Bose–Bose mixture on the Kekulé honeycomb lattice at filling 1/2 + 1/4

Each site of the infinite Kekulé honeycomb lattice (disjoint hexagons, joined by link bonds) holds any number of bosons a and b, with n = n_a + n_b. A site has 2 hexagon bonds and 1 link bond.
H = −Σ_hexagon K_ij − ½ Σ_link K_ij + Σ u_i, with K_ij = a_i†a_j + ½b_i†b_j + h.c. and u = 2n_a(n_a − 1) + 2n_b(n_b − 1) + 6n_a n_b.
Bound e, the lowest energy per site at mean density ⟨n_a⟩ = 1/2 and ⟨n_b⟩ = 1/4.

Bounds and percentage ranges are rounded outwards (lower ends down, upper ends up). Gaps and other percentages come from the printed numbers.

Anderson's bound writes H as a sum of overlapping cluster Hamiltonians h, each at least its lowest level. A chemical potential handles the density: replacing u by v = u + 0.9n_a − 0.2n_b shifts e by 0.4. Each h conserves N = Σ n, so small N can be diagonalized (levels at or near the minimum are rounded down, to certified floors). For the tail of large N, h is bounded by a sum of one-site floors, since K_ij ≤ κ_i + κ_j with κ = n_a + ½n_b, and minimizing over the composition gives u ≥ 2n² − 2n. Of the coefficients of n_a and n_b, the lower is used for n.
A hexagon bond has h = −K₁₂ + 0.4(v₁ + v₂). On |a, b⟩, |ab, 0⟩ (symmetrized) it is [0.28, −3/2; −3/2, 2.68]. For N = 0…2 the lowest levels, with their (N_a, N_b), are 0, −0.6401 (1, 0), −0.6407 (0, 2). For whole n the floor is 0.8n² − 1.44n ≥ n − 1.68 on each end, so h ≥ N − 3.36, which is at least −0.36 from N = 3 on.
A link bond has 1/2 times the h of a hexagon bond.
So e ≥ −0.4 − 0.6407 + 1/2 × (−0.3204) ≥ −1.201.

For the star of bonds around a site, let h be 0.59u + 0.31n_a − 0.14n_b at the centre, plus the mean of 0.35u + 0.44n_a − 0.03n_b − K over its 2 hexagon neighbours, plus 0.06u + 0.16n_a + 0.01n_b − 0.25K for its link neighbour. For N = 0…7 the lowest levels, with their (N_a, N_b), are 0, −0.49 (1, 0), −0.667 (2, 0), −0.6734 (3, 0), −0.618 (0, 4), −0.4 (0, 5), −0.021 (0, 6), 0.48 (0, 7). For whole n the floor is 1.18n² − 2.12n ≥ 0.6n − 1.54 on the centre, 0.35n² − 0.63n ≥ 0.6n − 1.06 on each of 2 tips and 0.12n² − 0.235n ≥ 0.6n − 1.425 on one tip, so h ≥ 0.6N − 5.085, which is at least −0.285 from N = 8 on. The stars add up to H with u replaced by u + 0.91n_a − 0.16n_b, so e ≥ −0.415 − 0.6734 ≥ −1.089.

Trial states bound e from above. The best Gutzwiller product of one-site states that was found without phase separation has probabilities P(0), P(1), … ≈ 0.333, 0.587, 0.077, 0.003, <0.001, … with |⟨a⟩| = 0.63 and |⟨b⟩| = 0.42. From its unrounded amplitudes, on-site energy 0.389 and hopping −1.228 give e ≤ −0.839. Products of clusters of 2 sites, holding 1/2 of the hexagon bonds, give −0.868. Those of 3 sites, holding 2/3 of the hexagon bonds, give −0.881. Separating the species, each at density 3/4, in a cluster product, gives 2/3 × (−1.197) + 1/3 × (−0.447), or e ≤ −0.947.

In the table, a cluster's bonds first have equal weights within a class, each with its share of its ends. Then each u, n_a, n_b and bond gets its own weight. The chemical potential is optimized for every entry. Sectors up to the listed N (lower for a row's smaller clusters) are certified one by one, on symmetric states, which hold the lowest level by Perron–Frobenius. Gaps from the reweighted bounds to −0.947 are relative to T = 1.30, the size of the hopping energy in the phase-separated state.
clusters | sites | N ≤ | states in the largest sector | e ≥ (equal) | e ≥ (reweighted) | gap | seconds
bonds | 2, 2 | 18 | 50 | −1.199 | −1.199 | 19% | 2
pairs of adjacent bonds of one class + link bonds | 3, 2 | 6 | 52 | −1.162 | −1.145 | 15% | 0.3
stars | 4 | 7 | 377 | −1.092 | −1.088 | 11% | 0.8
hexagons | 6, 6 | 10 | 10584 | −1.055 | −1.054 | 8.2% | 11

For the hexagons, leaving the weights of n, of u or of the bonds unoptimized gives −1.055, −1.054 or −1.055. With all weights free, also making equivalent sites agree on every P(n) up to n = 4 adds nothing visible. Thus −1.054 ≤ e ≤ −0.947, and the Gutzwiller bound is too high by 8.3% to 17% of T.

With the hopping scaled by s, using reweighted stars:
s | e ≥ | Gutzwiller e ≤
1/4 | −0.184 | −0.119
1/2 | −0.444 | −0.300
3/4 | −0.753 | −0.547
5/4 | −1.440 | −1.157
3/2 | −1.802 | −1.492
2 | −2.543 | −2.192
As e is concave in s, the true hopping energy at s = 1 is at least (−2.543 + 0.947)/1 = −1.596 and at most (−0.947 + 0.184)/0.75 < −1.017.